H, 2 bohr off the centre of a cavity of radius 10, m = 2: a two-sided bound from Temple's inequality, and the terms that raise the lower bound

An electron moves at distance a from a nucleus A of charge 1, fixed on the z axis at z = −1. Its distance from the point B on that axis at z = 1 is b, and a hard wall confines it to b ≤ 10. E is the lowest level with angular momentum 2 about the z axis. In atomic units
  H = −∇²/2 + V, with V = −1/a.
The task is to bound E from both sides, without a basis set. Proved bounds are rounded outwards at each step, starting from unrounded values. The window and the final percentages come from the printed energies, and a number after “at most” is rounded up.

The configurations are |a − b| ≤ 2 ≤ a + b with b ≤ 10. Let c = (a² + b² − 4)/(2ab), the cosine of the angle between the directions to A and B. The lowest state is unique and has no nodes beyond those that its symmetry forces, so it is χ times a function of a and b, where χ = (x + iy)². As ∇²χ = 0, ∇²(χf) = χΔf, where Δf = ∇²f + 2∇χ·∇f/χ. Then
  |∇a|² = 1, |∇b|² = 1, ∇a·∇b = c, Δa = 6/a, Δb = 6/b.

Let E₁ be the next level among states of this form, or the start of their continuum if there is none. On these states (H − E)(H − E₁) ≥ 0, as no level lies between. For a trial state with mean ⟨H⟩ < E₁ and variance σ² = ⟨H²⟩ − ⟨H⟩², that gives
  ⟨H⟩ − σ²/(E₁ − ⟨H⟩) ≤ E ≤ ⟨H⟩ (Temple's inequality).
E₁ may be replaced by a proved lower bound that is still above ⟨H⟩, but not by a variational estimate, which is too high. So first bound E₁ from below.

Share the kinetic energy between K = −κ∇²/2 − 1/a and L = −η²∇²/2, with κ + η² = 1.
Take K first, without the wall. This is hydrogen-like, with levels −1/(2κn²), and among all states with this angular momentum about the axis there is one with n = 3 below those with n = 4. So its two lowest levels are at least K₀ = −1/(18κ) and K₁ = −1/(32κ).
Now take L. The kinetic energy's levels are η²j²/200, where for the two lowest of this symmetry j is the first zero of the Bessel function of order 5/2 (j² > 33.21) or 7/2 (j² > 48.83). So its two lowest levels are at least L₀ = 0.166η² and L₁ = 0.2441η².
By Weyl's inequality, E₁ is at least K₁ + L₀ and at least K₀ + L₁. Scan η from 0 to 0.95 in steps of 0.05. Some of the results, including the best, are:
  η | K₁ + L₀ | K₀ + L₁
  0 | −0.0313 | −0.0556
  0.3 | −0.0195 | −0.0391
  0.6 | 0.0109 | 0.0010
  0.9 | −0.0301 | −0.0947
  0.75 | 0.0219 | 0.0103
The best is η = 0.75, which proves E₁ ≥ 0.0219.

So use E₁ ≥ 0.0219. Now take ψ = χwP exp(−S), where w = 100 − b² vanishes on the wall. For any function g,
  H(χg exp(−S)) = χ(Wg + ∇S·∇g − Δg/2) exp(−S), with W = V + ΔS/2 − |∇S|²/2.
The variance is the mean square of Hψ/ψ − ⟨H⟩, the deviation of the local energy. Each round shows how much of it lies in a few regions, but chooses its term by scanning a fixed list of 11 terms for P and 2 for S. A constant in a denominator is tried at two values, and the better is used. Terms are ranked by the lower bound that they give. The best term, one of the next four, the one with the lowest ⟨H⟩ and a few drawn at random are shortlisted and optimized more thoroughly, and the best of them is kept. A large variational calculation, which is no part of the proof, is done first to set the regions and the constants, to measure gains and to judge when to stop.
The tables below are only computed. Those of the shortlists use unrounded values, and leave out near-ties with the best. For each state that is kept, P is optimized again after S is rounded, and ⟨H⟩ and σ² are enclosed by quadrature with rigorous error bounds.

Start with S = 0.334a and P = 1.
Then ⟨H⟩ ≈ −0.0037162 and σ² ≤ 1.77×10⁻⁵. Temple's correction is at most 1.77×10⁻⁵/0.0256 ≤ 6.92×10⁻⁴, which proves −0.004409 ≤ E ≤ −0.003716.

Round 1. The variance in a few regions, which may overlap, is:
  region | probability | share of σ² | mean deviation there
  a < 3.6 | 8% | 24% | 0.0063
  a > 8.2 | 7% | 48% | 0.002
  b > 8.1 | 8% | 48% | 0.004
With all the parameters optimized again for each shortlisted term:
  term | its coefficient | ⟨H⟩ | σ² | lower bound
  b² in P | −0.0015 | −0.0037205 | 6.37×10⁻⁶ | −0.003969
  b⁴ in P | −0.0000079 | −0.0037409 | 1.48×10⁻⁶ | −0.003799
  ab² in P | −0.00010 | −0.0037388 | 2.59×10⁻⁶ | −0.003840
  ab⁴ in P | −0.00000065 | −0.0037427 | 1.57×10⁻⁶ | −0.003804
Keep b⁴ in P, although ab⁴ in P gives a lower ⟨H⟩. Rounded, S = 0.321a and P = 1 − 0.000008b⁴.
Then ⟨H⟩ ≈ −0.00374071 and σ² ≤ 1.50×10⁻⁶. Temple's correction is at most 1.50×10⁻⁶/0.0256 ≤ 5.86×10⁻⁵, which proves −0.0037994 ≤ E ≤ −0.0037407.

Round 2. The variance in a few regions, which may overlap, is:
  region | probability | share of σ² | mean deviation there
  a < 3.6 | 8% | 39% | −0.0007
  a > 8.2 | 8% | 5% | 0.00004
  b > 8.1 | 8% | 8% | within ±0.00005
With all the parameters optimized again for each shortlisted term:
  term | its coefficient | ⟨H⟩ | σ² | lower bound
  ab⁴ in P | −0.00000021 | −0.00374167 | 1.42×10⁻⁶ | −0.0037971
  a³ in P | 0.000014 | −0.00374026 | 1.46×10⁻⁶ | −0.0037971
  b² in P | 0.00099 | −0.00374519 | 7.35×10⁻⁷ | −0.0037738
  b²/(3 + a) in P | 0.0098 | −0.00374545 | 3.88×10⁻⁷ | −0.0037606
Keep b²/(3 + a) in P. Rounded, S = 0.329a and P = 1 − 0.0000092b⁴ + 0.0103b²/(3 + a).
Then ⟨H⟩ ≈ −0.00374522 and σ² ≤ 3.98×10⁻⁷. Temple's correction is at most 3.98×10⁻⁷/0.0256 ≤ 1.56×10⁻⁵, which proves −0.0037609 ≤ E ≤ −0.0037452.
In one more round, the best term closes less than a fifth of the gap from the last table's best bound to the large calculation's E, so stop here.

The window is 1.6×10⁻⁵ wide. The large variational calculation gives E ≈ −0.0037477 and E₁ ≤ 0.0894 (computed). So 84% of the window lies below E, and a better bound on E₁ could cut Temple's correction by at most 73%.